Casimir bounds for a Heisenberg magnet on the infinite square lattice with diagonal bonds

Site i has spin sᵢ and spin vector Sᵢ (ħ = 1), for which its name also stands. Letters name the sites of a cell, subscripts give the cell's coordinates, and H is the sum of h over all translations. Enclose the ground-state energy per cell, e₀, for
  (a) h = 2a₀₀·a₁₀ + 2a₀₀·a₀₁ − a₀₀·a₁₁ − a₀₁·a₁₀, with all spins 3/2
  (b) h = a₀₀·a₁₀ + a₀₀·a₀₁ + 3a₀₀·a₁₁ + 3a₀₁·a₁₀, with all spins 3/2
  (c) h = 3a₀₀·a₁₀ + 3a₀₀·a₀₁ − a₀₀·a₁₁ − a₀₁·a₁₀, with all spins 1

(a) Giving each term its own lowest eigenvalue, e₀ ≥ −39/2. Larger blocks can do better, and the addition of angular momenta solves some of them. Translates of a term count as the same term.

If the spins of two groups of sites add up to p ≥ q, the scalar product of their spin vectors is at least −q(p + 1). Allowing stars (a site with some of its neighbours), write h as the sum of the left sides in
  −a₀₀·a₁₁ ≥ −9/4
  −a₀₁·a₁₀ ≥ −9/4
  a₁₁·(a₁₀ + a₀₁ + a₂₁ + a₁₂) ≥ −(3/2)·7 = −21/2
The shared terms add up: 1·2 = 2 for a₀₀·a₀₁, a₀₀·a₁₀. So e₀ ≥ −15. Allowing fully connected groups gains nothing. Allowing bipartite blocks (two groups with every bond between them) gains nothing.

For an upper bound, take the state, repeated under the translations (x, y) with x + y even, with
  a₀₀ᶻ = −3/2, a₁₀ᶻ = 3/2
A bond between separate factors of the state gives ⟨Sᵢᶻ⟩⟨Sⱼᶻ⟩. Two cells give e₀ ≤ [2·(−3/2)·(3/2) + 2·(−3/2)·(3/2) − (−3/2)·(−3/2) − (−3/2)·(−3/2) + 2·(3/2)·(−3/2) + 2·(3/2)·(−3/2) − (3/2)·(3/2) − (3/2)·(3/2)]/2 = −27/2 = −13.5.

Hence −15 ≤ e₀ ≤ −13.5, a gap of 11% of the trial energy's depth below the spectrum's mean (at 0).

(b) Term by term, e₀ ≥ −30.

Allowing stars, write h as the sum of the left sides in
  a₁₁·(a₀₀ + a₂₀ + a₀₂ + a₂₂) ≥ −21/2
  (1/2)a₁₁·(a₀₀ + a₁₀ + a₂₀ + a₀₁ + a₂₁ + a₀₂ + a₁₂ + a₂₂) ≥ −(1/2)·(3/2)·13 = −39/4
Here 1·2 + (1/2)·2 = 3 for a₀₀·a₁₁, a₀₁·a₁₀; (1/2)·2 = 1 for a₀₀·a₀₁, a₀₀·a₁₀. So e₀ ≥ −81/4 = −20.25.

Over all pairs of a group with total spin S, Σ Sᵢ·Sⱼ = [S(S+1) − Σ sᵢ(sᵢ+1)]/2. Allowing fully connected groups, write h as the sum of the left sides in
  (5/4)a₁₁·(a₀₀ + a₂₀ + a₀₂ + a₂₂) ≥ −(5/4)·(3/2)·7 = −105/8
  (1/2)[a₀₀·a₁₀ + a₀₀·a₀₁ + a₀₀·a₁₁ + a₁₀·a₀₁ + a₁₀·a₁₁ + a₀₁·a₁₁] ≥ (1/2)(0 − 4·(15/4))/2 = −15/4
Here (5/4)·2 + 1/2 = 3 for a₀₀·a₁₁, a₀₁·a₁₀; (1/2)·2 = 1 for a₀₀·a₁₀, a₀₀·a₀₁. So e₀ ≥ −135/8 = −16.875. Allowing bipartite blocks gains nothing.

For an upper bound, take the state, repeated under the translations (x, y) with y even, with
  a₀₀ᶻ = −3/2, a₀₁ᶻ = 3/2
Two cells give e₀ ≤ [(−3/2)·(−3/2) + (−3/2)·(3/2) + 3·(−3/2)·(3/2) + 3·(−3/2)·(3/2) + (3/2)·(3/2) + (3/2)·(−3/2) + 3·(3/2)·(−3/2) + 3·(3/2)·(−3/2)]/2 = −27/2 = −13.5.

Hence −16.875 ≤ e₀ ≤ −13.5, a gap of 25% of the trial energy's depth below the spectrum's mean (at 0).

(c) Term by term, e₀ ≥ −14.

Allowing stars, write h as the sum of the left sides in
  −a₀₀·a₁₁ ≥ −1
  −a₀₁·a₁₀ ≥ −1
  (3/2)a₁₁·(a₁₀ + a₀₁ + a₂₁ + a₁₂) ≥ −(3/2)·1·5 = −15/2
Here (3/2)·2 = 3 for a₀₀·a₀₁, a₀₀·a₁₀. So e₀ ≥ −19/2 = −9.5. Allowing fully connected groups gains nothing. Allowing bipartite blocks gains nothing.

For an upper bound, take the state, repeated under the translations (x, y) with x + y even, with
  a₀₀ᶻ = 1, a₁₀ᶻ = −1
Two cells give e₀ ≤ [3·(−1) + 3·(−1) − 1 − 1 + 3·(−1) + 3·(−1) − (−1)·(−1) − (−1)·(−1)]/2 = −8.

Hence −9.5 ≤ e₀ ≤ −8, a gap of 19% of the trial energy's depth below the spectrum's mean (at 0).